Second-order bounds on the spatial extent of HON

HON lies in the yz plane, with z pointing from O to N and H on the +y side. It has O–H = 1.01 Å, O–N = 1.25 Å and ∠HON = 113°. Ĥ is the Coulomb Hamiltonian of 12 electrons (4 more are frozen) in 9 orbitals: 3a′² 4a′² 5a′² 1a″² 6a′² 7a′² of Hartree–Fock (RHF) in cc-pVDZ, and the 3 virtual combinations closest to the STO-3G space. Its rounded integrals define a finite-basis problem, not the continuum one. Energies are in Eh, with totals counted from E(RHF) = −129.744 Eh. The Fock levels are 3a′ −1.528 (65% on O), 4a′ −0.987 (48% on O), 5a′ −0.736 (64% on O), 1a″ −0.622 (83% on O), 6a′ −0.616 (67% on N), 7a′ −0.372 (81% on N), 2a″ 0.182 (83% on N), 8a′ 0.446 (61% on H) and 9a′ 0.687 (56% on N). Percentages are uncertified weights of orbitals on atoms and, below, of vectors in excitations i → a of the RHF determinant (only the largest are listed).

ψ is the lowest of 1316 ¹A′ states (in Cs), and A is the spatial extent, Σr² over the 12 active electrons, about the centre of nuclear charge (in a₀²). Operators are projected on these states. Enclose ⟨A⟩ in ψ with a width quadratic in the error of the trial states φ: configuration interaction truncated by excitation rank. A sharp floor under the second level may be used. Bounds are rounded outwards. Widths are taken from the printed bounds; other table entries, intermediate steps and diagnostics use unrounded values.

As exceptions, shares of the width and ratios quoted in the text come from the printed numbers. The bound s on the sine of φ's angle to ψ is rounded up.

The one-electron matrix of A has the rounded eigenvalues 1.12, 2.03, 2.45, 2.88, 3.9, 4, 4.55, 6.25, 8.65. Filling the unrounded ones from either end with 6 pairs gives A₋ = 32.7 ≤ A ≤ A₊ = 60.5. The second ¹A′ level (92% 7a′² → 2a″²), rounded down, is β = 0.043. A verified Cholesky factorization of Ĥ − β plus a rank-one term proves that only ψ lies below it (this step needs the whole matrix, and is not timed below). Let E and a be the means in φ, r = (Ĥ − E)φ, σ = ‖r‖ and f = (A − a)φ. By Temple and Eckart, the sine of φ's angle to ψ is at most s = σ/√(σ² + (β − E)²).

For x ⊥ φ, subtracting [Ĥ, |x⟩⟨φ| − |φ⟩⟨x|] from A leaves ⟨A⟩ unchanged since ψ is an eigenstate (the hypervirial theorem). In φ, the mean becomes a′ = a − 2⟨r, x⟩ and the spread ρ = ‖f − Kx‖, where K is Ĥ − E projected off φ. Splitting ψ along and across φ then puts ⟨A⟩ between a′ ∓ 2sρ + s²(A∓ − a′ ∓ 2σ‖x‖), and solving Kx ≈ f removes the term linear in s.

CISDTQ5 has E = −0.1051 and σ = 0.009782, so s = 0.009782/√(0.009782² + 0.1481²) ≈ 0.066. It has a = 45.361, ‖f‖ = 3.933 and ⟨r, f⟩ = −4.04×10⁻⁵. On f, K has mean 1.0197 and root mean square 1.0604, so the best multiple is x = (1.0197/1.0604²) f = 0.907 f, with ρ = 3.933×√(1 − (1.0197/1.0604)²) ≈ 1.08. With x minimizing ρ among m vectors f, Kf, …:
m | ms | ρ | ‖x‖ | a′ | 2sρ | lower | upper
0 | – | 3.93 | 0 | 45.361 | 0.518 | 44.7 | 46.0
1 | 19 | 1.08 | 3.57 | 45.361 | 0.142 | 45.16 | 45.57
2 | 33 | 0.602 | 4.03 | 45.361 | 0.0793 | 45.22 | 45.51
4 | 50 | 0.346 | 4.36 | 45.361 | 0.0456 | 45.26 | 45.48
8 | 85 | 0.0775 | 4.70 | 45.361 | 0.0102 | 45.29 | 45.44
16 | 130 | 0.00996 | 4.76 | 45.361 | 0.00131 | 45.30 | 45.43
32 | 210 | 5.91×10⁻⁶ | 4.77 | 45.361 | 7.78×10⁻⁷ | 45.30 | 45.43

At m = 16 the bounds are 45.361 − 0.00131 − 0.00434×(12.66 + 0.093) and 45.361 + 0.00131 + 0.00434×(15.14 + 0.093). The two terms in ρ are then 2.0% of the width, against 80% at m = 0. The last x is 38% 7a′ → 8a′, 17% 5a′ → 8a′ and 15% 4a′ → 8a′, and its largest contributions to a′ − a are 3.4×10⁻⁵ (5a′² 1a″² 6a′² → 2a″² 8a′² 9a′²), 3.2×10⁻⁵ (4a′ 5a′ 1a″² 6a′² → 2a″² 8a′² 9a′²) and 2.4×10⁻⁵ (3a′ 4a′ 5a′ 1a″² 6a′ → 2a″² 8a′² 9a′²).

Diagonalization gives 45.36, from which these errors are counted. Each row uses the first m within 15% of its best width (before clipping to A's range), and the last column divides its width by 0.161, the distance from RHF's 45.200 to the uncertified true 45.361 (A₋ or A₊ marks a bound no better than that):
φ | dimension | σ | s | error of a | of the last a′ | width at m = 0 | m used | lower | upper | relative width
RHF | 1 | 0.449 | 0.996 | −0.16 | 0.080 | 28 | 1 | A₋ | A₊ | 170
CISD | 106 | 0.148 | 0.724 | −0.0063 | −0.0033 | 27 | 2 | 36 | 56 | 120
CISDT | 396 | 0.111 | 0.611 | −0.021 | −0.0013 | 21 | 4 | 39 | 52 | 81
CISDTQ | 891 | 0.0302 | 0.201 | 0.00098 | −0.00018 | 4.4 | 8 | 44.8 | 46.1 | 8.1
CISDTQ5 | 1216 | 0.00978 | 0.0659 | −0.00015 | −1.3×10⁻⁵ | 1.3 | 16 | 45.30 | 45.43 | 0.81

From CISD to CISDTQ5, s falls 11-fold, the plain width 21-fold and the corrected one 150-fold. The RHF value, 45.1997, is first excluded by CISDTQ5, and that proves that correlation in this space raises ⟨A⟩ by 0.10 to 0.24 a₀². Of the uncertified shift, 0.161, changes of occupation (chiefly 1a″ −0.046, 7a′ −0.030, 2a″ +0.079, 8a′ +0.035 and 9a′ +0.033) supply 0.050. The other 0.111 is off-diagonal, A_pq times the density matrix, with its largest terms from 7a′–8a′ (2×1.04×0.0613 ≈ 0.13), 1a″–2a″ (2×0.442×0.109 ≈ 0.096) and 6a′–9a′ (2×0.993×(−0.0344) ≈ −0.068).

Changing O–N from 1.25 Å, with new orbitals, CISDTQ5 gives:
O–N | RHF | range | s | m | ρ | a′ | lower | upper
1.10 Å | 41.42 | [29.1, 55.4] | 0.043 | 16 | 0.0087 | 41.689 | 41.665 | 41.716
1.50 Å | 52.49 | [39.4, 70] | 0.15 | 8 | 0.087 | 52.50 | 52.20 | 52.90
1.70 Å | 59.11 | [45.3, 78.6] | 0.27 | 4 | 0.24 | 59.0 | 57.8 | 60.6
2.00 Å | 70.49 | [55.4, 93] | 0.52 | 2 | 0.64 | 70 | 65 | 78

So ⟨A⟩ rises at each step from 1.10 Å to 2.00 Å.